A stack of three layers of electrons and holes

Fermions with the Coulomb interaction fill parallel planes, each with density 1/(πr_s²) and a neutralizing background in that plane, with no tunnelling. In Hartree units, we bound the ground-state energy per particle, ε, for d = 5, 10 and 20.

Layer | Height z | Charge | r_s | Flavours | Principal masses
1 | 0 | −1 | 20 | 2 | 1, 5
2 | d | 1 | 15 | 2 | 0.5, 4.5
3 | 2d | 1 | 10 | 2 | 1, 5

Bounds on ε are rounded outwards (lower ones down, upper ones up). Gaps and the trial's gain come from the printed numbers.

A layer with ν flavours has kinetic energy at least t = 1/(ν m r_s²), and its Fermi sea has the exchange energy −8/(3π√ν r_s), with m the masses' geometric mean and exchange reduced by the ellipse. From above, each layer is independently a sea, a polarized sea or a crystal (a polarized determinant of Gaussians on a triangular lattice). Let x be its share of the particles.

Layer | Share x | t | Exchange | Best state | Kinetic | Potential
1 | 9/61 | 0.000559 | −0.0288 | crystal | 0.00415 | −0.05139
2 | 16/61 | 0.00148 | −0.0372 | crystal | 0.00855 | −0.06495
3 | 36/61 | 0.00224 | −0.0577 | crystal | 0.01202 | −0.09940
So Σxt = 0.00179 and ε ≤ −0.0733.

From below (Onsager, Lieb–Narnhofer), smear each charge of layer i, and its background, over a ball of radius Rᵢ, and let zᵢⱼ be the layers' distances. By Newton's theorem that can only lower repulsion, and leaves attraction alone if Rᵢ + Rⱼ ≤ zᵢⱼ. The smeared energy is positive, once the self-energies 3x/(5R) are added. A sheet's potential is −2πn|z|, so unsmearing the backgrounds costs xᵢ⟨|zᵢⱼ + h − h′| − zᵢⱼ⟩/r_s,j² for each ordered pair of layers, h and h′ being heights in their balls. Within a layer that's 18xR/(35r_s²). For hollow shells 3/5 and 18/35 become 1/2 and 2/3.

d = 5 | 1 | 2 | 3
R | 2.1 | 2.9 | 7.9
R/r_s | 0.11 | 0.19 | 0.79
self-energy | 0.04215 | 0.05427 | 0.04482
own background | 0.00040 | 0.00174 | 0.02398
Opposite charges about touch for 1–2 (2.1 + 2.9 ≤ 5) and 1–3 (2.1 + 7.9 ≤ 10). The overlap 2–3 (2.9 + 7.9 > 5) costs 0.00143. So ε ≥ 0.00179 − 0.14124 − 0.02612 − 0.00143, which certifies −0.1670.

d = 10 | 1 | 2 | 3
R | 4.4 | 5.6 | 10.5
R/r_s | 0.22 | 0.37 | 1.1
self-energy | 0.02012 | 0.02810 | 0.03372
own background | 0.00083 | 0.00336 | 0.03187
Opposite charges about touch for 1–2 (4.4 + 5.6 ≤ 10). The overlap 2–3 (5.6 + 10.5 > 10) costs 0.00035. So ε ≥ 0.00179 − 0.08194 − 0.03606 − 0.00035, which certifies −0.1166.

d = 20 | 1 | 2 | 3
R | 9.4 | 10.6 | 10.8
R/r_s | 0.47 | 0.71 | 1.1
self-energy | 0.00942 | 0.01485 | 0.03279
own background | 0.00178 | 0.00636 | 0.03278
Opposite charges about touch for 1–2 (9.4 + 10.6 ≤ 20). The overlap 2–3 costs less than 0.00001. So ε ≥ 0.00179 − 0.05706 − 0.04092 − 0.00001, which certifies −0.0962.

ε ≥ | d = 5 | d = 10 | d = 20
equal shells | −0.2107 (R = 2.5) | −0.1230 (R = 5) | −0.0978 (R = 10)
unequal shells | −0.1533 | −0.1126 | −0.0971
unequal balls | −0.1670 | −0.1166 | −0.0962
best gap/0.0751, the trial's gain over Σxt | 107% | 52% | 30%